Bounds from concavity in the spinless t–V model on a chain with four-rings and five sites per cell at n = 1/2

Spinless fermions move on an infinite one-dimensional lattice with sites A, B, C, D and E in each cell. Each cell's bonds, with the far end's cell offset in brackets, are of two types:
  α: A–C, B–C, E–A(1), E–B(1)
  β: A–D, B–D, D–E, D–C(1)
Coordination numbers are 3 for A, B, C and E, and 4 for D.

  H = Σ_bonds [−t T_ij + V q_i q_j],

with T_ij = c†_i c_j + h.c. and q_i = n_i − ½. Here t = 1 and V = 6. There are n = 1/2 fermions per site, or 5/2 per cell, and e is the ground-state energy per site. What do energy bounds at other values of V prove about w = ⟨∂H/∂V⟩ per site, in any ground state at V = 6?

Bounds on e and w are rounded outwards (lower ones down, upper ones up). Gaps come from the printed numbers.

Here w = 0.8⟨q_i q_j on α bonds⟩ + 0.8⟨q_i q_j on β bonds⟩, averaged over equivalent terms. The ground state at V = 6 is a trial state at any other V, so e(V) ≤ e(6) + (V − 6)w. A lower bound at a larger V therefore limits w from below, and one at a smaller V from above.

Lower bounds come from Anderson's argument. In a symmetry-averaged state equivalent terms have equal means, so one cell of H has the same mean as any cluster operator h with the same total coefficient for each type of term. That mean is at least the lowest level of h over all particle numbers. The equivalent sites are A ~ B ~ C ~ E. The coefficients are optimized on the sites D0 E0 A1 B1 C1 D1, and then on A0 B0 D0 E0 A1 B1 C1 D1 E1 A2 B2 C2 D2, there with T_ij and q_i q_j allowed on further pairs, in 3 s a point. Sites are named by position, so B1 is site B of cell 1. Upper bounds are from matrix-product states of bond dimension up to 16. The gap between the two is given relative to the energy that the upper bound gains over uncorrelated sites, filled at random. These have energy 0.

At V = 6, with sites numbered from 1 as listed, the coefficients on six sites round to
  h = −4(T_23 + T_24 + T_35 + T_45)/4 − 4(T_12 + T_15 + T_36 + T_46)/4 + 24(q_2 q_3 + q_2 q_4 + q_3 q_5 + q_4 q_5)/4 + 24(q_1 q_2 + q_1 q_5 + q_3 q_6 + q_4 q_6)/4.
With 0, 1, 2, … fermions the lowest levels are about 12.00, 0.63, −6.84, −12.739, −6.84, 0.63, 12.00. The proved minimum gives e ≥ −12.7388/5 ≥ −2.5478.

At V = 12, the coefficients on six sites round to
  h = −4(T_23 + T_24 + T_35 + T_45)/4 − 4(T_12 + T_15 + T_36 + T_46)/4 + 48(q_2 q_3 + q_2 q_4 + q_3 q_5 + q_4 q_5)/4 + 48(q_1 q_2 + q_1 q_5 + q_3 q_6 + q_4 q_6)/4.
The levels are about 24.00, 3.76, −12.44, −24.384, −12.44, 3.76, 24.00. The proved minimum gives e ≥ −24.3837/5 ≥ −4.8768.

The table's other lower bounds, including all those on 13 sites, come from separate certificates that are not shown. Unless stated otherwise, what follows uses the better lower bound in each row.
V | lower bound, 6 sites | lower bound, 13 sites | upper bound | gap
0 | −0.6929 | −0.6329 | – | –
1.5 | −1.0017 | −0.9368 | – | –
3 | −1.4626 | −1.4116 | −1.4113 | 0.021%
4.5 | −1.9903 | −1.9505 | – | –
6 | −2.5478 | −2.5158 | −2.5157 | 0.0040%
9 | −3.7013 | −3.6788 | – | –
12 | −4.8768 | −4.8595 | −4.8594 | 0.0021%
18 | −7.2516 | −7.2399 | – | –
24 | −9.6388 | −9.6300 | – | –

The chords from V = 6 are:
  to 0: w ≤ (−2.5157 + 0.6329)/6 ≤ −0.313
  to 1.5: w ≤ (−2.5157 + 0.9368)/4.5 ≤ −0.350
  to 3: w ≤ (−2.5157 + 1.4116)/3 ≤ −0.368
  to 4.5: w ≤ (−2.5157 + 1.9505)/1.5 ≤ −0.376
  to 9: w ≥ (−3.6788 + 2.5157)/3 ≥ −0.388
  to 12: w ≥ (−4.8595 + 2.5157)/6 ≥ −0.391
  to 18: w ≥ (−7.2399 + 2.5157)/12 ≥ −0.394
  to 24: w ≥ (−9.6300 + 2.5157)/18 ≥ −0.396
So −0.388 ≤ w ≤ −0.376, from V = 9 and 4.5. The trial state has −0.382 (uncertified). With six sites the range is −0.394 to −0.351.

At V = 3 the best chords go to 4.5 and 1.5: w ≥ (−1.9505 + 1.4113)/1.5 ≥ −0.360 and w ≤ (−1.4113 + 0.9368)/1.5 ≤ −0.316, against −0.345 in the trial state.
At V = 12 the best chords go to 18 and 9: w ≥ (−7.2399 + 4.8594)/6 ≥ −0.397 and w ≤ (−4.8594 + 3.6788)/3 ≤ −0.393, against −0.395 in the trial state.
Thus w falls by at least 0.033 from V = 3 to 12. Concavity also fills in the table: e(7.5) is at least the average of −2.5158 and −3.6788, so at least −3.0973, and at most −2.5157 + 1.5 × (−0.376) ≤ −3.0797.